Cutting planes from counting electrons and coupling spins: 7 electrons in 6 orbitals of the radical [CH]1C=N1 with its C2–H5 bond stretched to 1.60 Å

The radical C₂H₂N (SMILES [CH]1C=N1, with its heavy atoms numbered from the left), with its C2–H5 bond stretched from 1.06 to 1.60 Å. Bond lengths in Å: C1–C2 1.31; C2–N 1.46; C1–N 1.39. We keep 7 electrons in 6 localized ROHF/6-31G orbitals of the doublet, and freeze the other 14. Filled in the mean field: 1 = σ(C2–H5), 2 = sp(N), 3 = π(C1–C2–N). Half filled: 4 = p(N). Empty: 5 = π*(C1–C2), 6 = σ*(C2–H5).

H = Σ h_pq E_pq + ½ Σ (pq|rs)(E_pq E_rs − δ_qr E_ps), where E_pq = a_p†a_q + b_p†b_q, and a and b annihilate up and down electrons. Our bounds are for this finite model, defined by these rounded integrals, with h_pq = h_qp, (pq|rs) = (qp|rs) = (rs|pq) and all others zero. Repulsion integrals under 3 were replaced by their mean field. All energies are in millihartree.
h11 = −2465, h22 = −3055, h33 = −2582, h44 = −2655, h55 = −2160, h66 = −1979, h12 = 5, h16 = −321, h26 = 14, h34 = −262, h35 = 174, h45 = −66
(11|11) = 555, (11|22) = 217, (11|33) = 316, (11|44) = 258, (11|55) = 363, (11|66) = 538, (22|22) = 754, (22|33) = 341, (22|44) = 588, (22|55) = 282, (22|66) = 215, (33|33) = 436, (33|44) = 391, (33|55) = 448, (33|66) = 300, (44|44) = 582, (44|55) = 342, (44|66) = 249, (55|55) = 502, (55|66) = 342, (66|66) = 579
(13|13) = 16, (14|14) = 6, (15|15) = 31, (16|16) = 158, (23|23) = 16, (24|24) = 95, (26|26) = 3, (34|34) = 80, (35|35) = 122, (36|36) = 9, (45|45) = 29, (46|46) = 4, (56|56) = 18
(11|16) = 42, (11|26) = 6, (11|34) = −43, (11|35) = −98, (11|45) = 53, (22|12) = −3, (22|16) = 38, (22|26) = −16, (22|34) = 140, (22|35) = −3, (22|45) = −16, (33|16) = 81, (33|34) = −17, (33|35) = 8, (44|12) = −3, (44|16) = 54, (44|26) = −8, (44|34) = 113, (44|35) = −5, (44|45) = −11, (55|12) = 3, (55|16) = 103, (55|26) = 3, (55|34) = −58, (55|45) = 7, (66|16) = −17, (66|26) = 7, (66|34) = −37, (66|35) = −88, (66|45) = 47
(12|16) = 3, (12|34) = −3, (13|14) = −9, (13|15) = −21, (13|36) = 11, (13|46) = −7, (13|56) = −15, (14|15) = 13, (14|24) = −5, (14|36) = −6, (14|46) = 4, (14|56) = 9, (15|24) = −6, (15|36) = −15, (15|46) = 9, (15|56) = 22, (16|34) = −18, (16|35) = −40, (16|45) = 22, (23|24) = 37, (24|25) = −5, (24|46) = −3, (26|34) = −5, (34|45) = −10, (35|45) = −56, (36|46) = −5, (36|56) = −12, (46|56) = 7

How far can a lower bound on the energy E of the lowest doublet be raised by linear inequalities that can be derived by hand, with no new matrix conditions? The variational 2-RDM (two-electron reduced density matrix) lower bound, or bootstrap, is a semidefinite program. Its unknowns are the one- and two-body moments (expectation values), and it minimizes ⟨H⟩ under conditions that the true state meets. The moments that it finds, the minimizer, need not be those of any state. They can be taken real, and averaged over spin rotations and the changes of orbitals' signs that leave H unchanged. For an open shell, averaging over rotations makes the program smaller but the bound weaker. We start with the sum rules ⟨N⟩ = 7, ⟨E_pq N⟩ = 7⟨E_pq⟩ and ⟨S²⟩ = ¾, and with ⟨O†O⟩ ≥ 0 for every O that removes two electrons (the P condition), adds two (Q) or moves one (G). At each step we try several further conditions, and keep the cheapest that gains at least three quarters as much as the best.

For orbital 1, say, α1 = a1†a1, β1 = b1†b1, α1′ = 1 − α1, n1 = E11, m1 = 2 − n1, q1 = n1 − 1, S1 is its spin, and z1 and s1 project on zero and single occupation. A configuration lists the number of electrons in each orbital. The upper bound comes from a truncated configuration-interaction (CI) trial state, here CISD (up to two electrons moved from 222100), at −11447.191. Its main configurations, with their weights rounded down, are 222100 92.8%, 022102 2.4%, 220120 2.3%, 221020 1.0%, 121111 0.47%, 221110 0.23%. We build several such states with the help of full CI, which is affordable here, and pick one with a small error. Full CI also guides the search, by showing how much is left to gain. Numbers are computed in floating point unless they are called proved. Proved bounds are rounded outwards. Unproved energies and gains can be off by 1 in their last digit, as we round them so that they add up. Working uses the printed numbers, an expectation value given without working uses the unrounded moments, and a 0 may be a small number rounded.

Step 1. P, Q and G give −11458.640, which leaves a gap of 11.449. We show a few of the moments, rounded, in units of 10⁻⁴. We mostly pick ones that differ a lot from the trial state's, or that a test below depends on.
moment | meaning | trial state | minimizer
z3 | π(C1–C2–N) empty | 236 | 400
S1·S3 | spin correlation of σ(C2–H5) and π(C1–C2–N) | −37 | −10
S1·S4 | spin correlation of σ(C2–H5) and p(N) | 5 | 133
S3·S4 | spin correlation of π(C1–C2–N) and p(N) | −18 | −276
S4·S6 | spin correlation of p(N) and σ*(C2–H5) | −5 | 155
E43 | an electron from π(C1–C2–N) to p(N) | −34 | 263
E61² | a pair from σ(C2–H5) to σ*(C2–H5) | −3019 | −3467
Against the trial state, the minimizer changes the terms of H that move no electrons by +27.90. Among the others, it saves most on moving an electron from π(C1–C2–N) to p(N) (−11.59), then a pair from σ(C2–H5) to σ*(C2–H5) (−7.08), then a pair from π(C1–C2–N) to π*(C1–C2) (−5.61).

To find the numbered tests, we scan thousands of simple inequalities at the minimizer, and pick a few that it breaks, favouring short ones with a large estimated gain. For contrast, we sometimes add one that it meets.

(1) While σ(C2–H5) holds one electron, the other orbitals have spin 0 or 1, to make ½ in all. Then S1·S = ½(S² + S1² − (S − S1)²) is ¾ or −¼. So S1·S ≤ ¾ s1.
⟨S1·S⟩ = ⟨¾ s1 + S1·S2 + S1·S3 + S1·S4 + S1·S5 + S1·S6⟩ = ¾(37) + 2 + (−10) + 133 + 20 + (−13) ≈ 160
⟨¾ s1 − S1·S⟩ = ¾(37) − 160 ≈ −132, which is impossible. The trial state gives 38. Mixing in 132/170 ≈ 78% of the trial state would repair it, so alone it can close at most that much of the gap.

(2) Let T = S3 + S4, the spin of π(C1–C2–N) and p(N), and R = S − T. They must couple to spin ½, so T·S = ½(S² + T² − R²) is 0 if T² = 0, and otherwise has these ranges: T² = ¾, −¼ to ¾; T² = 2, −½ to 1. So T² − T·S ≥ 0.
⟨T·R⟩ = ⟨S1·S3 + S2·S3 + S3·S5 + S3·S6 + S1·S4 + S2·S4 + S4·S5 + S4·S6⟩ = −10 + (−1) + (−1) + 22 + 133 + 0 + 35 + 155 = 333
With T·S = T² + T·R, ⟨T² − T·S⟩ = ⟨−T·R⟩ = −333, which is impossible. The trial state gives 40.

(3) X = β3′ + α4 − α3′ takes integer values, so X(X − 1) ≥ 0.
⟨½X(X − 1)⟩ = ⟨α3′ − α3′β3′ − α3′α4 + β3′α4⟩ = 422 − 400 − 341 + 158 = −161, which is impossible. The trial state gives 81. So alone it can close at most 161/242 ≈ 67% of the gap.

A condition's cost is its number of Lagrange multipliers: one for an equation or inequality, and r(r + 1)/2 for each spin block with r rows, which makes 2034 for P, Q and G. Its gain is the rise in the bound when we add it and solve again.
condition | cost | gain
(1) alone | 1 | 0.412
(2) alone | 1 | 1.428
(3) alone | 1 | 1.014
(1), (2) and (3) | 3 | 1.563
(1) for every choice of orbitals | 6 | 0.779
(2) for every choice of orbitals | 15 | 1.641
(3) for every choice of orbitals | 30 | 1.014
We keep (2) alone, and the gap falls to 10.021.

Step 2.
moment | meaning | trial state | minimizer
q4 | excess electrons in p(N) | −130 | −432
z1 | σ(C2–H5) empty | 250 | 336
z3 | π(C1–C2–N) empty | 236 | 399
m1n6 | holes in σ(C2–H5) times electrons in σ*(C2–H5) | 1061 | 1408
E43 | an electron from π(C1–C2–N) to p(N) | −34 | 287

(4) X = α6 + β6 − α1′ takes integer values, so X(X − 1) ≥ 0.
⟨½X(X − 1)⟩ = ⟨α1′ − α1′α6 − α1′β6 + α6β6⟩ = 360 − 355 − 349 + 312 = −32, which is impossible. The trial state gives 4.8.

(5) W = S1·S3 − 3 S1·S5 vanishes unless σ(C2–H5) has an unpaired electron. If only orbital 3 has one too, W ≥ −¾, and if only 5 has, W ≥ −¾. If both have, W is −½ in the quartet and ½ ± ½√13 in the doublets. So, rounding down, W ≥ −(11/8) s1.
⟨(11/8) s1 + S1·S3 − 3 S1·S5⟩ = (11/8)(49) + (−10) − 3(57) ≈ −114, which is impossible. The trial state gives 67. So alone it can close at most 114/181 ≈ 63% of the gap.

(6) The spin of π(C1–C2–N) can't pair fully with sp(N) and p(N) at once. They have spin j ≤ 1, and its product with a spin ½ is at least −(j + 1)/2. So S3·(S2 + S4) ≥ −s3.
⟨s3 + S2·S3 + S3·S4⟩ = 46 + (−5) + (−128) = −87, which is impossible. The trial state gives 168. So alone it can close at most 87/255 ≈ 34% of the gap.

(7) An orbital that is empty or doubly occupied acts as a spin ½ (Anderson's pseudospin), which adding a pair flips. W = ¼[(n3 − 1)(n4 − 1) + (E34² + E43²)] is a product of the pseudospins of π(C1–C2–N) and p(N). It is ¼ or −¾ if neither is singly occupied, and otherwise 0. So W ≥ −¾(1 − s4).
⟨¾(1 − s4) + W⟩ = ⟨¾ + ¼ q4 − ¾ s4 − ¼ m3q4 + ½ E43²⟩ = 7500 + ¼(−432) − ¾(9549) − ¼(83) + ½(−364) = 27.5, so it holds. The trial state gives 105.

condition | cost | gain
(4) alone | 1 | 0.224
(5) alone | 1 | 0.176
(6) alone | 1 | 0.092
(3) alone | 1 | 0.135
(4), (5) and (6) | 3 | 0.448
(4) for every choice of orbitals | 30 | 0.276
(7) for every choice of orbitals | 30 | 0.000
(3) for every choice of orbitals | 30 | 0.135
(6) for every choice of orbitals | 60 | 0.118
(5) for every choice of orbitals | 120 | 0.178
The last addition has cut the gain of (3) from 1.014 to 0.135. We keep (4), (5) and (6), and the gap falls to 9.573.

Step 3.
moment | meaning | trial state | minimizer
n5 | electrons in π*(C1–C2) | 796 | 1140
q4 | excess electrons in p(N) | −130 | −304
m1n6 | holes in σ(C2–H5) times electrons in σ*(C2–H5) | 1061 | 1394
S4·S6 | spin correlation of p(N) and σ*(C2–H5) | −5 | 82
E53² | a pair from π(C1–C2–N) to π*(C1–C2) | −2955 | −3479

(8) X = m2 − q4, or 3 less the electrons in sp(N) and p(N), takes integer values, so X² ≥ X.
⟨X⟩ = ⟨m2 − q4⟩ = 42 − (−304) = 346
⟨X²⟩ = ⟨1 + m2 + 2 z2 − s4 − 2 m2q4⟩ = 10000 + 42 + 2(3) − 9685 − 2(34) = 295
⟨½X(X − 1)⟩ = ½(295) − ½(346) = −25.5, which is impossible. The trial state gives 10.7. So alone it can close at most 25.5/36.2 ≈ 70% of the gap.

(9) The spin of p(N) can couple to σ*(C2–H5) only while that holds one electron, and S4·S6 is −¾ in a singlet and ¼ in a triplet. So S4·S6 ≤ ¼ s6.
⟨¼ s6 − S4·S6⟩ = ¼(78) − 82 = −62.5, which is impossible. The trial state gives 25.4. So alone it can close at most 62.5/87.9 ≈ 71% of the gap.

(10) X = β5 + α6 + β6 − α1′ − β1′ takes integer values, so X(X − 1) ≥ 0.
⟨½X(X − 1)⟩ = ⟨α1′ + β1′ + α1′β1′ − α1′β5 − β1′β5 − α1′α6 − β1′α6 − α1′β6 − β1′β6 + β5α6 + β5β6 + α6β6⟩ = 356 + 356 + 333 − 128 − 117 − 351 − 345 − 345 − 351 + 106 + 93 + 341 = −52, which is impossible. The trial state gives 5.6.

A triangle inequality says that the probabilities of an occupation pattern on three spin orbitals and of its opposite have a nonnegative sum.
condition | cost | gain
(8) alone | 1 | 0.154
(9) alone | 1 | 0.014
(10) alone | 1 | 0.215
(3) alone | 1 | 0.000
(8), (9) and (10) | 3 | 0.274
(8) for every choice of orbitals | 15 | 0.164
(9) for every choice of orbitals | 30 | 0.058
(3) for every choice of orbitals | 30 | 0.000
(10) for every choice of orbitals | 60 | 0.215
all triangle inequalities | 440 | 0.269
We keep (10) alone, and the gap falls to 9.358.

In one more step we solve with 7 conditions, but the one that we would keep narrows the gap by under 1%. We stop without it.

Erdahl's T1 condition is ⟨O†O + OO†⟩ ≥ 0 for any sum O of products of three annihilators. The three-body terms cancel. T2 is like T1, but for products of a creator followed by two annihilators. T2′ extends T2 by letting each of its two squares add its own single annihilators, on any of the same orbitals, to O.
These three additions cost 5, and close 18% of the gap. Leaving out each addition in turn would lose 0.740, 0.296 and 0.215. For comparison, P, Q and G would leave 4.005 with all of T1 at a cost of 2695, or 2.801 with all of T2′ at a cost of 30201. On top of all of T2′, our inequalities would add next to nothing.

For the member of the multiplet with Sz = S, which S₊ annihilates, instead of the average over rotations, P, Q and G alone would cost 5772 and leave an energy gap of 6.134.

For the conditions that we kept, the Lagrange multipliers write H as a constant plus terms with nonnegative expectation values (a sum-of-squares certificate, too long to print). Rounding them and the trial state, checking in exact arithmetic and rounding the result outwards proves −11456.550 ≤ E ≤ −11447.190.
Evaluating the certificate in the trial state shows where the remaining gap is, rounded so as to add up: 0.835 in P, 1.943 in Q, 5.970 in G, 0.322 in (2), 0.239 in (4), (5) and (6) and 0.049 in (10). Full CI gives −11449.686, so 2.495 of the gap is the trial state's own error.